Barta's bound for the Heisenberg model on a 12-site fragment of the square lattice

For 12 spins 1/2, H = Σ Sᵢ·Sⱼ over 14 bonds: 1–2, 1–4, 3–4, 3–5, 4–6, 5–6, 5–7, 6–8, 7–8, 7–9, 8–10, 9–10, 9–12, 11–12. Bound the lowest energy E with total Sᶻ = 0, and the step from E to the lowest energy with Sᶻ = 1.

Bounds are rounded outwards (lower ones down, upper ones up) unless marked “about”. Errors and the step's range come from the printed bounds.

Rotating the sublattice {1,3,6,7,10,12} by π about z (Marshall) makes every exchange element −1/2, so E ≥ min Hψ/ψ for any ψ > 0 on the 924 configurations with 6 spins down. By Lieb–Mattis the ground state has spin (6 − 6)/2 = 0, so E is its energy. If a counts antiparallel bonds, ψ = 1 has Hψ/ψ = 3.5 − a. As a is at most 14 and averages 14×2×6×6/(12×11) = 84/11, −10.5 ≤ E ≤ −4.136.

Take ψ = tᵃ with t = 1.33. Exchanging an antiparallel bond's spins adds −½t^(the change in a) to the diagonal energy. The worst configuration at each a:
a | configurations | down spins of the worst | Hψ/ψ
14 | 2 | {2,4,5,8,9,11} | −3.5 − ½(2t⁻¹ + 6t⁻³ + 6t⁻⁴) ≥ −6.486
13 | 4 | {1,4,5,8,9,11} | −3 − ½(t + 2t⁻¹ + t⁻² + 4t⁻³ + 5t⁻⁴) ≥ −6.349
12 | 8 | {1,3,6,8,9,11} | −2.5 − ½(2 + 4t⁻¹ + 2t⁻² + 4t⁻³) ≥ −6.420
11 | 36 | {2,3,6,8,9,11} | −2 − ½(t + 3 + 4t⁻¹ + t⁻² + 2t⁻³) ≥ −6.377
10 | 80 | {2,4,5,7,9,11} | −1.5 − ½(t⁴ + t + 1 + 4t⁻¹ + t⁻² + 2t⁻³) ≥ −6.441
9 | 148 | {1,4,5,7,9,11} | −1 − ½(t⁴ + 2t + 2 + 4t⁻¹) ≥ −6.399
8 | 208 | {1,3,5,7,9,11} | −0.5 − ½(2t⁴ + 2t + 4t⁻¹) ≥ −6.463
7 | 192 | {2,3,5,7,9,11} | −½(2t⁴ + t³ + 2t + 2t⁻¹) ≥ −6.388
6 | 152 | {2,5,6,7,8,11} | 0.5 − ½(2t⁴ + 2t³ + 2t) ≥ −6.312
5 | 64 | {1,2,5,6,7,8} | 1 − ½(t⁴ + 2t³ + t² + t) ≥ −4.467
4 | 24 | {1,2,4,6,8,10} | 1.5 − ½(2t⁴ + 2t³) ≥ −3.982
3 | 4 | {3…8} | 2 − ½(t⁴ + 2t³) ≥ −1.918
2 | 2 | {1…6} | 2.5 − ½(2t⁴) ≥ −0.630
So E ≥ −6.486. Raising t worsens the row a = 8, and lowering it a = 14. Numerically, those values of a hold 7.0% and 13% of the true state's weight.

For comparison, H is the sum of the stars of 2 and 3 bonds around {1,3,6,7,10,12}, with the minima −(2 + 2)/4 and −(3 + 2)/4, so E ≥ −4×1 − 2×1.25 = −6.5.

The eigenvector certifies −6.00262 ≤ E ≤ −6.00261. Barta's and Rayleigh's bounds, each optimized, with parameters counted after symmetry and errors relative to that upper end:
  tᵃ (1 parameter): −6.477 (7.9%) and −5.582 (7.0%)
  a factor per bond (7 parameters): −6.318 (5.3%) and −5.860 (2.4%)
  + pairs at distance 2 (16 parameters, 0.1 s): −6.229 (3.8%) and −5.938 (1.1%)
  + all pairs (30 parameters, 0.2 s): −6.112 (1.8%) and −5.9981 (0.075%)
Rayleigh's best t is about 1.527, and at its unrounded value Barta's bound is about −10.0.

With 5 spins down, such functions give [−5.606, −5.398]. So by them alone the singlet–triplet gap lies between −5.606 + 5.9981 = 0.3921 and −5.398 + 6.112 = 0.714. That sector's eigenvector certifies [−5.41950, −5.41949], and the two eigenvectors narrow the difference to [0.58311, 0.58313].